Casimir bounds for Fe₈ as an 8-site fragment of the triangular lattice

All 8 sites are Fe³⁺ (s = 5/2). H = Σ J Sᵢ·Sⱼ over 10 bonds (model values, cm⁻¹):
J = 60 on 1–4, 2–4, 4–6, 4–7
J = 20 on 1–2, 2–3, 3–5, 5–8, 6–7, 7–8
Bound E₀, the lowest of its 1,679,616 energies, by splitting H into solvable pieces.

Bounds are rounded outwards (lower ones down, upper ones up). Gaps, the slack and its shares come from the printed numbers.

If H is a sum of pieces, E₀ is at least the sum of their lowest eigenvalues. S(A) sums the spins on the sites A, so S(A)² = Σ s(s+1) + 2Σ Sᵢ·Sⱼ. Two such spins of sizes a and b, coupled to c (written a ⊗ b → c), have S(A)·S(B) = [c(c+1) − a(a+1) − b(b+1)]/2. Images are under (1 6)(2 7)(3 8).

Minimizing each bond, E₀ ≥ −6×20×(5/2)×(5/2 + 1) − 4×60×(5/2)×(5/2 + 1) = −3150. That would need S₄·S(1,2,6,7) = −4×8.75 = −35, below its minimum −27.5.

A star is a site with some of its neighbours. A linear program shares the couplings among stars:
  60 S₄·S(1,2,6,7) ≥ −60×(5/2)×(10 + 1) = −1650
  20 S₂·S(1,3) ≥ −20×(5/2)×(5 + 1) = −300; likewise S₇·S(6,8)
  20 S₅·S(3,8) ≥ −20×(5/2)×(5 + 1) = −300
So E₀ ≥ −1650 − 2×300 − 300 = −2550. No weights do better: ⟨Sᵢ·Sⱼ⟩ = −7.5 on 1–2, 1–4, 2–3, 3–5, 4–6, 5–8, 6–7, 7–8; −6.25 on 2–4, 4–7 obeys all such inequalities at this energy. But it makes S(1,2,4)² = 26.25 + 2×(−2×7.5 − 6.25) = −16.25, below its minimum 0.75.

Adding triangles:
  40 S₄·S(1,2,6,7) ≥ −40×(5/2)×(10 + 1) = −1100
  10 S(1,2,4)² ≥ 10×(1/2)×(3/2) = 7.5; likewise S(4,6,7)²
  20 S₃·S(2,5) ≥ −20×(5/2)×(5 + 1) = −300; likewise S₈·S(5,7)
Pairs in several pieces get their full J: 40 + 20 = 60 on 1–4, 2–4 (and pairs equivalent by symmetry). Subtract the squares' s(s+1) terms, 60×8.75 = 525. So E₀ ≥ −1100 + 2×7.5 − 2×300 − 525 = −2210.

S(A)², S(B)² and S(A)·S(B) commute, so mixed pieces are solvable too, bonded or not:
  60 S₄·S(1,2,6,7) + 6 S(1,2,6,7)² is least at 5/2 ⊗ 10 → 15/2: 60×(−27.5) + 6×110 = −990
  −12 S(1,2)·S(6,7) + 4 S(1,2)² + 4 S(6,7)² is least at 5 ⊗ 5 → 10: −12×25 + 4×30 + 4×30 = −60
  20 S₃·S(2,5) ≥ −20×(5/2)×(5 + 1) = −300; likewise S₈·S(5,7)
Pairs in several pieces get their full J: 12 + 8 = 20 on 1–2; 12 − 12 = 0 on 1–6, 1–7, 2–7 (and pairs equivalent by symmetry). Subtract the squares' s(s+1) terms, 40×8.75 = 350. So E₀ ≥ −990 − 60 − 2×300 − 350 = −2000.

Any state's mean energy bounds E₀ from above. A collinear state with 3, 4, 8 down frustrates 1–2, 6–7 and gives −4×375 − 4×125 + 2×125 = −1750. In a coupled state Sᵢ acts as gᵢS(A) (projection theorem), with g = 1 at first. Joining A to B adds the energy K times the product S(A)·S(B), where K = Σ J gᵢgⱼ over the bonds between them:
  Align S(1,2,6,7) to 10: g = 1/4, inner bonds 2×20×6.25 = 250.
  Align S(3,8) to 5: g = 1/2.
  S(1,2,6,7) with S₄, 10 ⊗ 5/2 → 15/2: product (63.75 − 110 − 8.75)/2 = −27.5, K = 4×60×(1/4) = 60, energy −1650; g scales by (110 − 27.5)/63.75 = 22/17 and −5/17.
  S(1,2,4,6,7) with S₅, 15/2 ⊗ 5/2 → 10: product (110 − 63.75 − 8.75)/2 = 18.75, K = 0, energy 0; g scales by (63.75 + 18.75)/110 = 3/4 and 1/4.
  S(1,2,4,5,6,7) with S(3,8), 10 ⊗ 5 → 5: product (30 − 110 − 30)/2 = −55, K = 2×20×(33/136)×(1/2) + 2×20×(1/4)×(1/2) = 335/34, energy −18425/34.
So E₀ ≤ 250 − 1650 − 18425/34 = −66025/34, with S = 5.

method | certified E₀ | relative gap to −1969.7
10 bonds | ≥ −3150.0 | 60%
+ 24 stars | ≥ −2550.0 | 29%
+ 2 triangles | ≥ −2210.0 | 12%
4 pieces as above | ≥ −2000.0 | 1.5%
SDP, ⟨O†O⟩ ≥ 0 for O linear in the spins (16 moments, <0.1 s) | ≥ −2450.1 | 24%
SDP, O quadratic (230 moments, 0.1 s) | ≥ −1972.5 | 0.14%
collinear | ≤ −1750.0 | 11%
coupled | ≤ −1941.9 | 1.4%
matrix-product state (80 multiplets kept, S = 5, 1 s) | ≤ −1969.7 | 0

Uncertified ⟨Sᵢ·Sⱼ⟩, averaged over images, in the matrix-product state (coupled state in brackets): 5.95 (6.25) on 1–2, −6.87 (−6.88) on 1–4, −7.21 (−6.67) on 2–3, −6.71 (−6.88) on 2–4, −7.25 (−6.88) on 3–5. The last split's slack, −1969.7 + 2000 = 30.3, divides among its pieces by how far their means in that state (from unrounded correlations) exceed their minima:
piece | mean | minimum | share with images
20 S₃·S(2,5) | −289.3 | −300 | 71%
60 S₄·S(1,2,6,7) + 6 S(1,2,6,7)² | −985.4 | −990 | 15%
−12 S(1,2)·S(6,7) + 4 S(1,2)² + 4 S(6,7)² | −55.8 | −60 | 14%